Which operators carry a lower bound: 5 electrons in 4 orbitals of the radical cation of hydroxyacetone with its H6–C1–C2–O3 dihedral at 150°

C₃H₆O₂⁺, the radical cation of hydroxyacetone (SMILES CC(=O)CO, with its heavy atoms numbered from the left), turned about its C1–C2 bond so that the dihedral H6–C1–C2–O3 is 150° (from 19°). Bond lengths in Å: C2–O3 1.17. We keep 5 electrons in 4 localized ROHF/6-31G orbitals of the doublet, and freeze the other 34. Filled in the mean field: 1 = π(C2–O3), 2 = p(O5). Half filled: 3 = p(O3). Empty: 4 = π*(C2–O3).

Let a_p and b_p remove an up and a down electron from orbital p, and E_pq = a_p†a_q + b_p†b_q. Then H = Σ h_pq E_pq + ½ Σ (pq|rs) (E_pq E_rs − δ_qr E_ps) is defined by these rounded integrals, with h_pq = h_qp and (pq|rs) = (qp|rs) = (rs|pq). Any others are set to zero. That can drop small repulsion integrals, apart from their mean field, which we add to h. With that and the rounding, this H is only a model of the active space. Energies are in millihartree.
h11 = −2509, h22 = −2106, h33 = −2346, h44 = −1776, h12 = −1, h14 = 221, h23 = −71, h24 = −1, h34 = −6
(11|11) = 662, (11|22) = 204, (11|33) = 565, (11|44) = 499, (22|22) = 727, (22|33) = 233, (22|44) = 213, (33|33) = 594, (33|44) = 435, (44|44) = 571
(13|13) = 25, (14|14) = 130, (23|23) = 18, (34|34) = 11
(11|12) = −3, (11|14) = −129, (11|23) = 47, (11|24) = 5, (22|12) = −2, (22|14) = 6, (22|23) = −70, (22|24) = −10, (22|34) = 4, (33|12) = −2, (33|14) = −111, (33|23) = 49, (33|24) = 3, (44|14) = 36, (44|23) = 26, (44|24) = 5
(12|13) = 3, (12|14) = 2, (12|34) = −2, (13|24) = −2, (13|34) = −13, (14|23) = −17, (23|24) = 2

E₀ is the lowest energy of this finite-basis H for N↑ = 3 up and N↓ = 2 down electrons. Write u_p = a_p†a_p and d_p = b_p†b_p for the occupations. ⟨H⟩ is linear in the moments, the expectation values of normal-ordered products, which make up the reduced density matrices (RDMs). As H is real, we can take the state to be real, so that a product and its adjoint have the same moment. Minimizing ⟨H⟩ over all values of the moments that meet a chosen set of necessary conditions is a semidefinite program, and gives a lower bound (the variational 2-RDM method, or bootstrap).

The N-representability conditions that we impose are:
- Sum rules: ⟨(N↑ − 3)X⟩ = ⟨(N↓ − 2)X⟩ = 0, where X is 1, a_p†a_q or b_p†b_q.
- Box bounds: a product of occupations has a moment between 0 and 1, and any other moment is within ±0.5.
- ⟨A†A⟩ ≥ 0 for each single operator A that is a product of one or two creators or annihilators.
- The square O†O has ⟨O†O⟩ ≥ 0 for every real combination O of the operators in a chosen basis, so that their moment matrix ⟨A†B⟩ is positive semidefinite. It has a block for each way of changing N↑ and N↓: a†a (with b†b and 1), a†b, b†a, aa, ba, bb, a†a†, a†b†, b†b†, a, b, a† and b†. Complete blocks give the P (pair), Q (hole pair) and G (particle–hole) conditions.

This H is small enough to diagonalize, so we do that first. To make a trial state, we take the main kets of the exact lowest state, and optimize and round their amplitudes. This trial state, which we don't normalize, gives an upper bound. In its kets, pq creates the singlet pair a_p†b_q† + a_q†b_p†, pp creates a_p†b_p†, and a lone p creates a_p†.
ψ = 50|11 22 3⟩ − 6|22 44 3⟩ − 2|22 34 1⟩ + |14 22 3⟩ − |14 33 2⟩
Its energy is U ≈ −7834.886, and its correlation energy, counted from its first ket, is 16.9. The orbitals hold 1.97, 2.00, 1.00 and 0.03 electrons. By the gap we mean U minus the lower bound, and by a gain or loss a rise or fall of the lower bound. We also use E₀ to judge our progress and decide when to stop.

We start with all 137 operators in the basis. The bound is then −7835.187, and the gap is 0.301. Adding the T1 and T2 conditions as well, ⟨O†O + OO†⟩ ≥ 0 for every cubic O, would leave 0.230. The question is which of our operators the bound needs, if we let the gap grow to a limit of about 2.0. Choices are made before rounding, and ties or very near ties are broken arbitrarily. Gains, losses and computed bounds follow from the rounded gaps, so a very small gain or loss shows as zero. Moments, matrix entries, weights and other diagnostics are each rounded from unrounded values, so they can disagree in the last digits, or show as zero when small. Numbers are computed in floating point unless they are called proved. Proved bounds are rounded outwards, and the windows between them come from the printed numbers, as do percentages. By the minimizer we mean the optimal moments, taken near their analytic centre if they aren't unique.

Leaving aside the smallest blocks:
block | operators | gap without it | gap with no other block
a†a | 33 | 10.58 | 5.81
a†b | 16 | 0.323 | 371
b†a | 16 | 0.301 | 817
aa | 6 | 0.301 | 1661
ba | 16 | 0.301 | 699
bb | 6 | 0.301 | 1622
a†a† | 6 | 0.301 | 1673
a†b† | 16 | 0.364 | 387
b†b† | 6 | 0.301 | 1622

The dual solution is a certificate: it writes ⟨H⟩ as the bound plus nonnegative terms, such as weighted squares. A term's slack is its value in ψ, so the slacks add up to the gap and show where the bound, or ψ, falls short. In a tight certificate, an operator's square can therefore have a large weight only if the operator nearly annihilates ψ. A certificate's split into squares isn't unique, so squares that we quote in different places can come from different splits.

These are some of the certificate's main squares:
weight | operator | slack
340 | b1†b4 + 0.44 a1†a4 − 0.3 u3 + 0.33 + … | 0.082
306 | a1†b1† − 0.36 a2†b4† − 0.36 a4†b1† + 0.16 a2†b1† + … | 0.026
219 | a1†a4 + 0.28 d4 + 0.25 a2†a1 + 0.18 u1 + … | 0.028
195 | a1†b4 + 0.46 a1†b1 − 0.41 a3†b3 − 0.31 a2†b1 + … | 0.008
137 | b2†b1 − 0.5 b2†b4 − 0.36 b3†b4 + 0.36 a3†a1 + … | 0.068
131 | a3†b4† − 0.32 a1†b3† + 0.16 a2†b4† + 0.15 a1†b2† + … | 0.001
Since b1†b4 puts an electron into the nearly full π(C2–O3), it nearly annihilates ψ, and its square averages to only 0.018 there.
Since a1†b1† puts an electron into the nearly full π(C2–O3), it nearly annihilates ψ, and its square averages to only 0.014 there.

We first remove the whole of blocks b†a, aa, ba, bb, a†a†, b†b†, a, b, a† and b†, which leaves a gap of 0.302. We then try removing each operator in turn, and drop a1†a2, a1†a3, u2, a2†a3, a3†a2, a4†a2, a4†a3, b1†b2, b1†b3, d2, b4†b2, b4†b3, a1†b2, a2†b1, a2†b2, a4†b2, a4†b4 and a2†b1†, which add little. That leaves a gap of 0.308. From here we remove one operator at a time. Removing an operator is like adding an infinite ε to its diagonal entry in the moment matrix. As ε grows, the bound falls at the rate Z, the operator's diagonal entry in the certificate's Gram matrix. But Z shrinks as other operators take over, at first over the range r = −Z/(dZ/dε). So Zr is a rough guide to the loss. It is usually too low, and far too low if the others can't take over fully. One extra solve gives Z and r for every operator, from the interior-point solver's Hessian on the central path at a barrier weight of gap/200. The first time, we try every removal by solving again. After that we try the four with the least Zr, five at random, and those that lost least when last tried. We take the one that loses least, and the tables show it with a random sample of the others that we tried.

Next we remove these, with the gap after each: a1†b3 → 0.310; the constant → 0.313; a3†b4† → 0.315.

With 44 operators left, the gap is 0.315. We try 11 removals, and show 6.
operator | Z | r | Zr | loss
u1 | 5.6 | 0.0014 | 0.008 | 0.011
a3†a4 | 37 | 0.00020 | 0.007 | 26.04
a1†b1 | 112 | 0.00026 | 0.029 | 0.098
a1†b4 | 229 | 0.00084 | 0.19 | 1.007
a3†b2 | 26 | 0.00032 | 0.008 | 2.014
a2†b4† | 40 | 0.000058 | 0.002 | 19.01
We remove u1, which counts the up electrons in π(C2–O3). That makes a1†b4 matter more: its loss rises from 1.007 to 1.973.

With 43 operators left, the gap is 0.326. We try 11 removals, and show 5.
operator | Z | r | Zr | loss
d1 | 15 | 0.0012 | 0.018 | 0.068
b3†b1 | 0.34 | 0.26 | 0.088 | 0.160
a3†b3 | 51 | 0.000088 | 0.004 | 0.016
a4†b3 | 1.9 | 0.0021 | 0.004 | 0.334
a2†b4† | 42 | 0.000073 | 0.003 | 19.01
We remove a3†b3, which flips the spin in p(O3).
The new minimizer has ⟨b2†b3⟩ = 0.026 (0.002 in ψ; coefficient −142 in ⟨H⟩, counting every term with this moment). For A = a1†b1, B = a3†b3 and C = a3†b2,
⟨A†A⟩ = ⟨d1⟩ − ⟨u1d1⟩ = 0.00084
⟨A†B⟩ = −⟨a1†b3†b1a3⟩ = 0.00118, ⟨B†B⟩ = ⟨d3⟩ − ⟨u3d3⟩ = 0.0015
⟨A†C⟩ = −⟨a1†b2†b1a3⟩ = −0.00094, ⟨B†C⟩ = ⟨b2†b3⟩ − ⟨u3b2†b3⟩ = 0, ⟨C†C⟩ = ⟨d2⟩ − ⟨u3d2⟩ = 0.0015
So O = A − 0.6B + 0.5C has ⟨O†O⟩ = −0.00060, against 0.000016 in ψ.

With 42 operators left, the gap is 0.342. We try 12 removals, and show 6.
operator | Z | r | Zr | loss
a4†a1 | 5.5 | 0.30 | 1.7 | 4.36
a2†b3 | 64 | 0.000055 | 0.004 | 0.038
a3†b4 | 128 | 0.00020 | 0.026 | 21.36
a1†b2† | 41 | 0.0052 | 0.21 | 1.163
a1†b3† | 10 | 0.018 | 0.18 | 2.155
a2†b3† | 55 | 0.000073 | 0.004 | 29.7
We remove a2†b3, which moves an electron from p(O3) to p(O5) and flips its spin.
The new minimizer has ⟨a1†b3†b1a2⟩ = −0.009 (0.000 in ψ; coefficient 6 in ⟨H⟩), ⟨d1⟩ = 0.981, ⟨d3⟩ = 0.004, ⟨u1d1⟩ = 0.980 and ⟨u2d3⟩ = 0.004. For O = a1†b1 − a2†b3,
⟨O†O⟩ = [⟨d1⟩ − ⟨u1d1⟩] + [⟨d3⟩ − ⟨u2d3⟩] + 2⟨a1†b3†b1a2⟩ = 0.0010 + 0.0000 − 0.0180 = −0.0170, against 0.0008 in ψ.

With 41 operators left, the gap is 0.380. We try 11 removals, and show 6.
operator | Z | r | Zr | loss
a4†a1 | 5.5 | 0.31 | 1.7 | 4.41
d1 | 13 | 0.0010 | 0.013 | 0.060
b2†b4 | 21 | 0.0021 | 0.044 | 0.073
a2†b4 | 106 | 0.000043 | 0.005 | 40.0
a3†b3† | 52 | 0.00016 | 0.008 | 58.0
a4†b1† | 88 | 0.0022 | 0.19 | 4.19
We remove d1, which counts the down electrons in π(C2–O3).
The new minimizer has ⟨u2u4⟩ = 0.0171 (0.0165 in ψ) and ⟨d1a2†a4⟩ = −0.00026 (0.00000 in ψ; coefficient 10 in ⟨H⟩). For A = a2†a4, B = u3, C = d1 and D = d4,
⟨A†A⟩ = ⟨u4⟩ − ⟨u2u4⟩ = 0.00008
⟨A†B⟩ = ⟨u3a2†a4⟩ = 0.00002, ⟨B†B⟩ = ⟨u3⟩ = 0.99832
⟨A†C⟩ = ⟨d1a2†a4⟩ = −0.00026, ⟨B†C⟩ = ⟨u3d1⟩ = 0.98086, ⟨C†C⟩ = ⟨d1⟩ = 0.98087
⟨A†D⟩ = ⟨d4a2†a4⟩ = 0.00004, ⟨B†D⟩ = ⟨u3d4⟩ = 0.01763, ⟨C†D⟩ = ⟨d1d4⟩ = 0, ⟨D†D⟩ = ⟨d4⟩ = 0.01764
So O = A − 0.9B + 0.9C + 0.9D has ⟨O†O⟩ = −0.00047, against 0 in ψ.

With 40 operators left, the gap is 0.440. We try 17 removals, and show 8.
operator | Z | r | Zr | loss
u3 | 1.2 | 1.9 | 2.3 | 1.415
d3 | 14 | 0.0064 | 0.090 | 1.677
a3†b2 | 9.5 | 0.00044 | 0.004 | 2.002
a1†b3† | 12 | 0.015 | 0.18 | 2.259
a2†b2† | 763 | 0.00014 | 0.11 | 154.0
a2†b4† | 29 | 0.00015 | 0.004 | 19.37
a4†b3† | 0.40 | 0.16 | 0.064 | 0.100
a4†b4† | 2.5 | 0.085 | 0.21 | 0.709
We remove a4†b3†, which puts a pair into p(O3) and π*(C2–O3).
The new minimizer has ⟨a3†b1†b3a4⟩ = 0.048 (0.039 in ψ; coefficient −26 in ⟨H⟩). For A = a3†b1† and B = a4†b3†,
⟨A†A⟩ = 1 − ⟨u3⟩ − ⟨d1⟩ + ⟨u3d1⟩ = 0.0013
⟨A†B⟩ = ⟨a3†b1†b3a4⟩ = 0.048, ⟨B†B⟩ = 1 − ⟨u4⟩ − ⟨d3⟩ + ⟨u4d3⟩ = 0.98
So O = A − 0.05B has ⟨O†O⟩ = −0.0011, against 0.00011 in ψ.

With 39 operators left, the gap is 0.540. We try 16 removals, and show 6.
operator | Z | r | Zr | loss
a2†a4 | 110 | 0.00064 | 0.070 | 41.1
b4†b1 | 4.6 | 0.16 | 0.74 | 1.579
a1†b1 | 64 | 0.00076 | 0.049 | 0.124
a2†b4 | 115 | 0.000085 | 0.010 | 40.0
a4†b1 | 3.2 | 0.14 | 0.45 | 1.530
a4†b4† | 2.0 | 0.10 | 0.20 | 0.763
We remove a1†b1, which flips the spin in π(C2–O3). That makes a4†b1 matter more: its loss rises from 1.530 to 2.35.
The new minimizer has ⟨b1†b4⟩ = 0.051 (0.056 in ψ; coefficient 442 in ⟨H⟩). For A = a1†b1, B = a1†b4 and C = a4†b1,
⟨A†A⟩ = ⟨d1⟩ − ⟨u1d1⟩ = 0
⟨A†B⟩ = ⟨b1†b4⟩ − ⟨u1b1†b4⟩ = −0.0033, ⟨B†B⟩ = ⟨d4⟩ − ⟨u1d4⟩ = 0.0143
⟨A†C⟩ = −⟨d1a1†a4⟩ = −0.014, ⟨B†C⟩ = −⟨a1†b1†b4a4⟩ = 0.118, ⟨C†C⟩ = ⟨d1⟩ − ⟨u4d1⟩ = 0.98
So O = A + 0.9B − 0.1C has ⟨O†O⟩ = −0.0030, against 0.00053 in ψ.

With 38 operators left, the gap is 0.664. We try 12 removals, and show 6.
operator | Z | r | Zr | loss
a3†a4 | 202 | 0.020 | 4.0 | 58.4
a2†b4 | 118 | 0.00010 | 0.012 | 40.0
a4†b3 | 2.8 | 0.0016 | 0.004 | 1.109
a1†b3† | 14 | 0.022 | 0.31 | 2.52
a2†b4† | 26 | 0.00030 | 0.008 | 19.47
a4†b4† | 1.4 | 0.19 | 0.27 | 0.910
We remove a4†b4†, which puts a pair into π*(C2–O3). That makes a4†b1 matter more: its loss rises from 2.35 to 5.57.
The new minimizer has ⟨b1†b4⟩ = 0.040 (0.056 in ψ; coefficient 442 in ⟨H⟩). For A = a1†b1†, B = a1†b4† and C = a4†b4†,
⟨A†A⟩ = 1 − ⟨u1⟩ − ⟨d1⟩ + ⟨u1d1⟩ = 0.011
⟨A†B⟩ = −⟨b1†b4⟩ + ⟨u1b1†b4⟩ = 0.004, ⟨B†B⟩ = 1 − ⟨u1⟩ − ⟨d4⟩ + ⟨u1d4⟩ = 0.002
⟨A†C⟩ = ⟨a1†b1†b4a4⟩ = −0.122, ⟨B†C⟩ = −⟨a1†a4⟩ + ⟨d4a1†a4⟩ = 0.01, ⟨C†C⟩ = 1 − ⟨u4⟩ − ⟨d4⟩ + ⟨u4d4⟩ = 0.98
So O = A − 0.5B + 0.1C has ⟨O†O⟩ = −0.0081, against 0.00020 in ψ.

Every removal that we try now would take the gap past our limit, so we stop. A check of all the removals shows that the cheapest, of u3, would raise it to 2.806. We end with these 37 operators, for which the bound is −7836.460 and the gap is 1.574:
Block a†a: all but the constant, u1, a1†a2, a1†a3, u2, a2†a3, a3†a2, a4†a2, a4†a3, d1, b1†b2, b1†b3, d2, b4†b2 and b4†b3
Block a†b: a1†b4, a2†b4, a3†b1, a3†b2, a3†b4, a4†b1, a4†b3
Block a†b†: all but a2†b1†, a3†b4†, a4†b3† and a4†b4†

Losses don't add. Two operators that can stand in for each other lose more together than the sum, and two that need each other lose less. We try a random 40 of the 542 pairs that share an orbital or a block. These are the three that lose most relative to the sum, the two that lose least, and two more at random:
A | B | without A | without B | without both
a2†a1 | a2†b3† | 22.21 | 34.4 | 75.2
u4 | b2†b3 | 29.9 | 3.24 | 32.9
b2†b4 | a2†b4† | 2.04 | 19.61 | 36.5
b4†b1 | a4†b2† | 4.13 | 16.00 | 23.40
a1†b4 | a4†b1 | 5.67 | 5.57 | 5.68
a4†b1 | a4†b3 | 5.57 | 11.02 | 16.57
a1†b1† | a1†b4† | 167.2 | 150.9 | 184.2

The sum-of-squares certificate for the conditions that we chose, rounded to rational numbers and verified in exact arithmetic, proves E₀ ≥ −7836.461. These are some of its main squares:
weight | operator | slack
422 | a1†b4 − 0.13 a4†b1 + 0.06 a2†b4 + 0.04 a3†b1 + … | 0.01
332 | b1†b4 − 0.19 d3 − 0.13 b2†b3 + 0.13 a4†a1 + … | 0.21
275 | a1†a4 − 0.27 d3 − 0.23 b2†b3 + 0.22 d4 + … | 0.49
207 | a3†a4 − 0.39 b2†b1 + 0.14 a3†a1 + 0.11 a2†a4 + … | 0.09
180 | a1†b4† − 0.75 a1†b1† + 0.71 a4†b1† − 0.07 a3†b3† + … | 0.34
163 | a4†b2† + 0.48 a3†b1† + 0.28 a1†b3† + 0.21 a1†b2† + … | 0.08
To see why a1†b4 and a4†b1 go together, note that a1†b4|22 44 3⟩ = −a4†b1|11 22 3⟩. These kets have amplitudes −6 and 50 in ψ, so they cancel in a1†b4 − 0.12 a4†b1. Its square averages to 0 in ψ, against 0.014 for a1†b4 alone.
Note that b1†b4|22 44 3⟩ = a4†a1|11 22 3⟩. These kets have amplitudes −6 and 50 in ψ, so they cancel in b1†b4 + 0.12 a4†a1. Its square averages to 0.0040 in ψ, against 0.018 for b1†b4 alone.

With the trial state, we have proved −7836.461 ≤ E₀ ≤ −7834.886, a window of 1.575, or 9.3% of ψ's correlation energy. Our earlier diagonalization gave E₀ ≈ −7835.116, so the lower bound is off by 1.345 and the upper by 0.230.